Local-energy lower bounds in the M = 0⁻ sector of charges −3, −2, +5 with masses 1, 2, 2 in a plane

Particles 1, 2 and 3 have charges −3, −2, +5 and masses 1, 2, 2, and move in a continuous plane, with 1/r potentials. With ħ = 1,
H = p₁²/2 + p₂²/4 + p₃²/4 − 15/r₁ − 10/r₂ + 6/r₁₂,
where r₁ and r₂ are measured from particle 3 and p₃ = −p₁ − p₂.
The M = 0⁻ sector has angular momentum 0 and odd parity under reflection. It has no s orbitals, so its continuum starts at E∞ = −100/3, the 2p energy of the pair (1, 3), whose reduced mass is 2/3. Bound the bottom E₁ of its spectrum from below without knowing any higher level, with gaps relative to the binding energy B = E∞ − E₁.

Bounds and the final range are rounded outwards (lower ends down, upper ends up). Gaps come from the printed numbers.

Barta's inequality. Every function of the sector is A times a function of r₁, r₂, r₁₂, with A = x₁y₂ − y₁x₂. Take φ = N exp(−S) with N = A, which needn't be normalizable. Writing ψ = φf gives ⟨H⟩ = ∫ |φ|² Σᵢ|∇ᵢf|²/(2mᵢ) + ⟨Hφ/φ⟩, so E₁ is at least the infimum of the local energy Hφ/φ = V + Σᵢ(ΔᵢS − |∇ᵢS|² + 2∇ᵢS·∇ᵢN/N)/(2mᵢ), as the kinetic energy annihilates N. The poles of the potential V cancel if S's slope in each distance is exactly that pair's reduced mass times its attraction, divided by ½ (in a plane) plus the order of N's zero where that pair meets, here (2/3) × 15/1.5, 1 × 10/1.5 and −(2/3) × 6/1.5. That gives S₀ = (20/3)r₁ + (20/3)r₂ − (8/3)r₁₂ and, with θᵢ the angle at particle i,
Hφ/φ = −548/9 + (160/9) cos θ₁ + (80/9) cos θ₂ − (200/9) cos θ₃.
This is least on a straight line, since a stationary triangle would need all three cosines' coefficients to share a strict sign. With particle 1, 2 or 3 in the middle it is −92, −668/9 or −12, so E₁ ≥ −92. Dropping the repulsion and p₃² gives −850/9, which is worse. From above, 126 Hylleraas terms give E₁ ≤ −40.592, which sets the scale B ≈ 7.259.

Cubic corrections. Take S = S₀ + P/(ℓ² + r₁² + r₂²) with ℓ = 0.5, where the cubic P leaves those slopes unchanged wherever two particles meet. Hφ/φ is concave in P, so the best P solves a convex problem. Its terms were dropped one at a time, always the one least missed on a sample of triangles. The table admits them in the reverse order, and gives the best bound so far:
term added | E₁ ≥ | gap/B
r₁₂² | −92 | 7.1
r₂(r₁² − r₁₂²) | −74.3 | 4.6
r₁³ | −64.1 | 3.2
r₂³ | −63.2 | 3.1
r₁₂³ | −62.4 | 3.0
r₁(r₂² − r₁₂²) | −61.7 | 2.9
[r₁r₂(r₁ + r₂ − r₁₂) + r₁₂(r₁² + r₂²)/2] | −54.6 | 1.9
r₁² | −53.1 | 1.7
r₂² | −52.1 | 1.6
r₁₂(r₁² − r₂²) | −51.9 | 1.6
With all the terms, ℓ = 0.2 gives −53.8, ℓ = 1 gives −55.9 and ℓ = 3 gives −73.5.

Certificates. Clearing denominators turns Hφ/φ − E into a polynomial of degree 11, and its Bernstein coefficients are checked to be nonnegative on boxes of size and shape that cover all triangles, however large. With P's coefficients rounded, which can cost a little,
P = 1.1r₁₂² − 2.4r₂(r₁² − r₁₂²) proves E₁ ≥ −74.3;
P = 1.6r₁₂² − 1.9r₁³ − 1.4r₂³ − 0.22r₁₂³ − 1.2r₂(r₁² − r₁₂²) proves E₁ ≥ −63.3;
P = 0.715r₁² + 1.11r₂² + 1.35r₁₂² − 3.88r₁³ − 4.53r₂³ − 2.34r₁₂³ − 3.06r₁(r₂² − r₁₂²) − 3.67r₂(r₁² − r₁₂²) + 3.58[r₁r₂(r₁ + r₂ − r₁₂) + r₁₂(r₁² + r₂²)/2] proves E₁ ≥ −52.1. On a few triangles, the local energy of S₀ compares as follows with that for the last P, whose three parts use the unrounded slopes:
r₁, r₂, r₁₂ | Hφ/φ for S₀ | S's three slopes | V | terms linear in S | quadratic term | Hφ/φ
0.2, 0.4, 0.4 | −54 | 6.22, 4.63, 1.09 | −85.0 | 85.7 | −48.2 | −47.5
0.2, 1, 1.2 | −12 | 7.14, 2.23, 0.863 | −80.0 | 83.3 | −40.5 | −37.2
0.4, 0.2, 0.2 | −74 | 4.37, 6.59, −0.191 | −58 | 71 | −50 | −37
0.4, 0.6, 0.8 | −35 | 5.26, 3.57, 1.52 | −47 | 32 | −34 | −49
0.4, 2, 2 | −53 | 7.03, 1.67, 0.997 | −40 | 41 | −41 | −40
0.6, 0.8, 1 | −43 | 4.66, 3.13, 1.57 | −32 | 19 | −29 | −42
1, 0.4, 0.8 | −62 | 2.19, 6.49, 1.27 | −33 | 31 | −32 | −34
1.2, 1.6, 2 | −43 | 4.84, 2.92, 1.05 | −16 | 9 | −27 | −34

What holds the cubic bound down at ℓ = 0.5. The dual optimum (uncertified) is a distribution over the triangles where Hφ/φ is least. Each row merges nearby triangles and shows the heaviest:
weight | r₁, r₂, r₁₂
58% | 0.308, 0.402, 0.563
17% | 0.165, 0.165, ≈ 0 (flat)
10% | infinitely large, as 1.00 : 1.00 : ≈ 0 (flat)
6% | 0.312, 0.010, 0.302 (flat)
6% | infinitely large, as ≈ 0 : 1.00 : 1.00 (flat)
3% | ≈ 0, 0.365, 0.365 (flat)
< 1% | all others

Higher degrees. Take S = S₀ + P/(ℓ² + r₁² + r₂²)ⁿ, with P of degree 2n + 1 and ℓ from a coarse scan:
n | coefficients | ℓ | E₁ ≥ | gap/B | seconds
1 | 10 | 0.5 | −51.9 | 1.6 | 0.5
2 | 40 | 0.5 | −41.98 | 0.19 | 5
3 | 98 | 0.3 | −40.798 | 0.028 | 40
So −40.798 ≤ E₁ ≤ −40.592. The binding energy lies between 7.258 and 7.465.